Building Bazley's bound for ¹A₁, ³B₂ and ³A₁ in two electrons on charges 1, 1, 1 and 1/2 (square, R = 2 bohr)

Two electrons move in the continuum around fixed point charges: X(1), X(2), X(3) and X(4) go round a square of side R, where R = 2. In atomic units Ĥ = h₁ + h₂ + 1/r₁₂, with h = −∇²/2 − 1/r_X(1) − 1/r_X(2) − 1/r_X(3) − (1/2)/r_X(4). Energies omit the Coulomb energy among the centres, 2·(1/2)/2 + 2·1/2 + (1/2)/2.828 + 1/2.828 ≈ 2.030. The point group is C2v, with X(1) at (0, 1.41, −0.20), X(2) at (0, 0, 1.21), X(3) at (0, −1.41, −0.20) and X(4) at (0, 0, −1.62). In each of the sectors ¹A₁ (totally symmetric), ³B₂ (transforming like y) and ³A₁, the levels are E₀ ≤ E₁ ≤ …, with each multiplet counted once. Which configurations carry the lower bound on E₀?

Bounds are rounded outwards (lower ones down, upper ones up). Gaps and percentages come from the printed numbers.

The states of h below −0.293 are counted by the eigenvalues above 1 of its Birman–Schwinger kernel. Expanding that in 1540 Sturmians, with a bound on the rest, shows that eigenvalue number 30 is at most 0.961, so there are only 29: 12×a₁ + 7×b₂ + 7×b₁ + 3×a₂. Gaussian orbitals |i⟩ approximate those, and 5×a₁ + 3×b₂ + a₂ + b₁ more, marked °, allow for correlation. Bounds on their residuals prove h ≥ Σ eᵢ|i⟩⟨i| − 0.293(1 − P), where P projects on all 39. These are the main ones used below, with their radius about the centre of charge, their mean inverse distance from each kind of centre (which shows where they sit) and their e:

orbital | √⟨r²⟩ | ⟨1/r_X(1)⟩ | ⟨1/r_X(2)⟩ | ⟨1/r_X(4)⟩ | e
1a₁ | 1.55 | 0.68 | 0.83 | 0.52 | −1.8514
1b₂ | 1.99 | 0.80 | 0.49 | 0.46 | −1.3869
2a₁ | 2.05 | 0.51 | 0.82 | 0.60 | −1.2680
1b₁ | 2.49 | 0.43 | 0.46 | 0.40 | −0.9731
3a₁ | 2.7 | 0.52 | 0.44 | 0.56 | −0.8330
4a₁ | 3.5 | 0.36 | 0.38 | 0.35 | −0.7858
2b₂ | 3.3 | 0.38 | 0.39 | 0.35 | −0.6892
3b₂ | 4.4 | 0.33 | 0.26 | 0.27 | −0.6066
6a₁ | 4.6 | 0.26 | 0.33 | 0.30 | −0.5788
7a₁ | 6.1 | 0.23 | 0.23 | 0.21 | −0.4341
12a₁ | 8.0 | 0.16 | 0.19 | 0.18 | −0.3366
13a₁° | 4.4 | 0.43 | 0.49 | 0.37 | −0.2264
10b₂° | 4.4 | 0.62 | 0.39 | 0.37 | −0.0915
17a₁° | 4.3 | 0.40 | 0.84 | 0.41 | −0.0784

Without repulsion a configuration has its bare energy, the sum of its e. A state with an electron outside P is only known to lie above −1.8514 − 0.293 = −2.1444, a ceiling on every bound from these orbitals. Bazley's projection restores part of the repulsion: by Cauchy–Schwarz, 1/r₁₂ is at least the operator that is (Q r₁₂ Q)⁻¹ on a set Q of configurations and 0 elsewhere, so that replacement lowers every level. A bound is set either by an eigenvalue of the matrix inside Q or by something left outside. Q starts from the lowest configuration. Each later step adds the lowest one outside if that holds the bound down, and otherwise the one that gains most at that step. The first few give a certificate: with their bare energies D on a diagonal and a rounded matrix M ≥ Q r₁₂ Q, completing squares in D + M⁻¹ − x leaves as many negative ones as there are eigenvalues below x. That is done with the exact M⁻¹ and shown rounded, without terms under 0.0005, and rounding M and x can leave it a little below the table's row for the same configurations. The conclusions use each table's last row, and not these short certificates.

¹A₁ has 17·18/2 (a₁⊗a₁) + 10·11/2 (b₂⊗b₂) + 8·9/2 (b₁⊗b₁) + 4·5/2 (a₂⊗a₂) = 254 configurations. From above, 256 correlated Gaussians give −3.1316, which leaves 0.5712 to recover from bare (1a₁)².

added to Q | its bare energy | bound set by | E₀ ≥ | recovered
(1a₁)² | −1.8514 − 1.8514 = −3.7028 | Q's matrix | −3.2005 | 87.9%
1a₁ 4a₁ | −1.8514 − 0.7858 = −2.6372 | Q's matrix | −3.1894 | 89.9%
(1b₂)² | −1.3869 − 1.3869 = −2.7738 | Q's matrix | −3.1804 | 91.5%
(2a₁)² | −1.2680 − 1.2680 = −2.5360 | Q's matrix | −3.1737 | 92.6%
1a₁ 13a₁° | −1.8514 − 0.2264 = −2.0778 | Q's matrix | −3.1707 | 93.2%
1a₁ 7a₁ | −1.8514 − 0.4341 = −2.2855 | Q's matrix | −3.1675 | 93.7%
(1b₁)² | −0.9731 − 0.9731 = −1.9462 | Q's matrix | −3.1657 | 94.0%
all 254 |  | Q's matrix | −3.1479 | 97.1%

For the first three, with x = −3.181:

rows of M | rows of M⁻¹, to four decimals | diagonal of D + M⁻¹ − x
1.991  −0.476  −0.424 | 0.5374  0.0698  0.0866 | 0.0156
−0.476  3.492  0.139 | 0.0698  0.2961  −0.0046 | 0.8399
−0.424  0.139  2.520 | 0.0866  −0.0046  0.4116 | 0.8188

The quadratic form is about 0.840(v₂ + 0.083v₁ − 0.005v₃)² + 0.819(v₃ + 0.106v₁)² + 0.0005v₁². Outside Q nothing is below 1a₁ 2a₁ at −3.1194, so E₀ ≥ −3.181, against the table's −3.1804.

³B₂ has 17·10 (a₁⊗b₂) + 8·4 (b₁⊗a₂) = 202 configurations. From above, 256 correlated Gaussians give −2.8431, which leaves 0.3952 to recover from bare 1a₁ 1b₂.

added to Q | its bare energy | bound set by | E₀ ≥ | recovered
1a₁ 1b₂ | −1.8514 − 1.3869 = −3.2383 | Q's matrix | −2.8753 | 91.9%
1b₂ 3a₁ | −1.3869 − 0.8330 = −2.2199 | Q's matrix | −2.8700 | 93.2%
1b₂ 4a₁ | −1.3869 − 0.7858 = −2.1727 | Q's matrix | −2.8660 | 94.2%
1a₁ 3b₂ | −1.8514 − 0.6066 = −2.4580 | Q's matrix | −2.8636 | 94.8%
1b₂ 13a₁° | −1.3869 − 0.2264 = −1.6133 | Q's matrix | −2.8617 | 95.3%
1b₂ 7a₁ | −1.3869 − 0.4341 = −1.8210 | Q's matrix | −2.8589 | 96.0%
1a₁ 10b₂° | −1.8514 − 0.0915 = −1.9429 | Q's matrix | −2.8574 | 96.4%
all 202 |  | Q's matrix | −2.8483 | 98.7%

For the first three, with x = −2.869:

rows of M | rows of M⁻¹, to four decimals | diagonal of D + M⁻¹ − x
2.77  −0.44  −0.41 | 0.3739  0.0457  0.0381 | 0.0046
−0.44  3.45  0.18 | 0.0457  0.2962  −0.0091 | 0.9453
−0.41  0.18  3.81 | 0.0381  −0.0091  0.2670 | 0.9633

The quadratic form is about 0.963(v₃ + 0.040v₁ − 0.009v₂)² + 0.945(v₂ + 0.049v₁)² + 0.0009v₁². Outside Q nothing is below 1b₂ 2a₁ at −2.6549, so E₀ ≥ −2.869, against the table's −2.8660.

³A₁ has 17·16/2 (a₁⊗a₁) + 10·9/2 (b₂⊗b₂) + 8·7/2 (b₁⊗b₁) + 4·3/2 (a₂⊗a₂) = 215 configurations. From above, 256 correlated Gaussians give −2.7172, which leaves 0.4022 to recover from bare 1a₁ 2a₁.

added to Q | its bare energy | bound set by | E₀ ≥ | recovered
1a₁ 2a₁ | −1.8514 − 1.2680 = −3.1194 | Q's matrix | −2.7497 | 91.9%
2a₁ 4a₁ | −1.2680 − 0.7858 = −2.0538 | Q's matrix | −2.7424 | 93.7%
1a₁ 6a₁ | −1.8514 − 0.5788 = −2.4302 | Q's matrix | −2.7398 | 94.4%
1a₁ 17a₁° | −1.8514 − 0.0784 = −1.9298 | Q's matrix | −2.7380 | 94.8%
1b₂ 2b₂ | −1.3869 − 0.6892 = −2.0761 | Q's matrix | −2.7364 | 95.2%
1a₁ 12a₁ | −1.8514 − 0.3366 = −2.1880 | Q's matrix | −2.7350 | 95.6%
2a₁ 13a₁° | −1.2680 − 0.2264 = −1.4944 | Q's matrix | −2.7337 | 95.9%
all 215 |  | Q's matrix | −2.7221 | 98.8%

For the first three, with x = −2.743:

rows of M | rows of M⁻¹, to four decimals | diagonal of D + M⁻¹ − x
2.72  −0.53  −0.41 | 0.3816  0.0480  0.0308 | 0.0052
−0.53  3.98  0.36 | 0.0480  0.2591  −0.0163 | 0.9483
−0.41  0.36  4.52 | 0.0308  −0.0163  0.2253 | 0.5381

The quadratic form is about 0.948(v₂ + 0.051v₁ − 0.017v₃)² + 0.538(v₃ + 0.059v₁)² + 0.0010v₁². Outside Q nothing is below 1a₁ 3a₁ at −2.6844, so E₀ ≥ −2.743, against the table's −2.7398.

Taking out of the full Q every configuration with an orbital of one symmetry lowers the bounds by:

orbitals | ¹A₁ | ³B₂ | ³A₁
a₁ | 0.5549 (to bare (1a₁)²) | 0.3900 (to bare 1a₁ 1b₂) | 0.3973 (to bare 1a₁ 2a₁)
b₂ | 0.0132 | 0.3900 (to bare 1a₁ 1b₂) | 0.0040
b₁ | 0.0038 | 0.0010 | 0.0012
a₂ | 0.0005 | 0.0010 | under 0.0001

The full bounds took 34 s. In the vector that attains each (uncertified), the slack comes from the projected repulsion and from replacing h by e. Those two parts reach from the unrounded bound up to that vector's own true energy, and so need not add up to the gap to the Gaussians' upper bound. That gap is also given relative to the ionization energy (the ion's ground energy, from a separate trial function, less this level's upper bound: −1.851 + 3.131 = 1.280 for ¹A₁, −1.851 + 2.843 = 0.992 for ³B₂, −1.851 + 2.717 = 0.866 for ³A₁).

sector | leading weights | true − projected repulsion | ⟨h₁ + h₂⟩ − bare | gap
¹A₁ | (1a₁)² 0.953, (1b₂)² 0.016, 1a₁ 4a₁ 0.012 | 0.5244 − 0.5056 = 0.0188 | 0.0020 | 0.0163 (1.3%)
³B₂ | 1a₁ 1b₂ 0.985, 1a₁ 3b₂ 0.0041, 1b₂ 3a₁ 0.0036 | 0.3782 − 0.3749 = 0.0033 | 0.0023 | 0.0052 (0.52%)
³A₁ | 1a₁ 2a₁ 0.980, 1a₁ 6a₁ 0.0064, 2a₁ 4a₁ 0.0045 | 0.3834 − 0.3796 = 0.0038 | 0.0018 | 0.0049 (0.57%)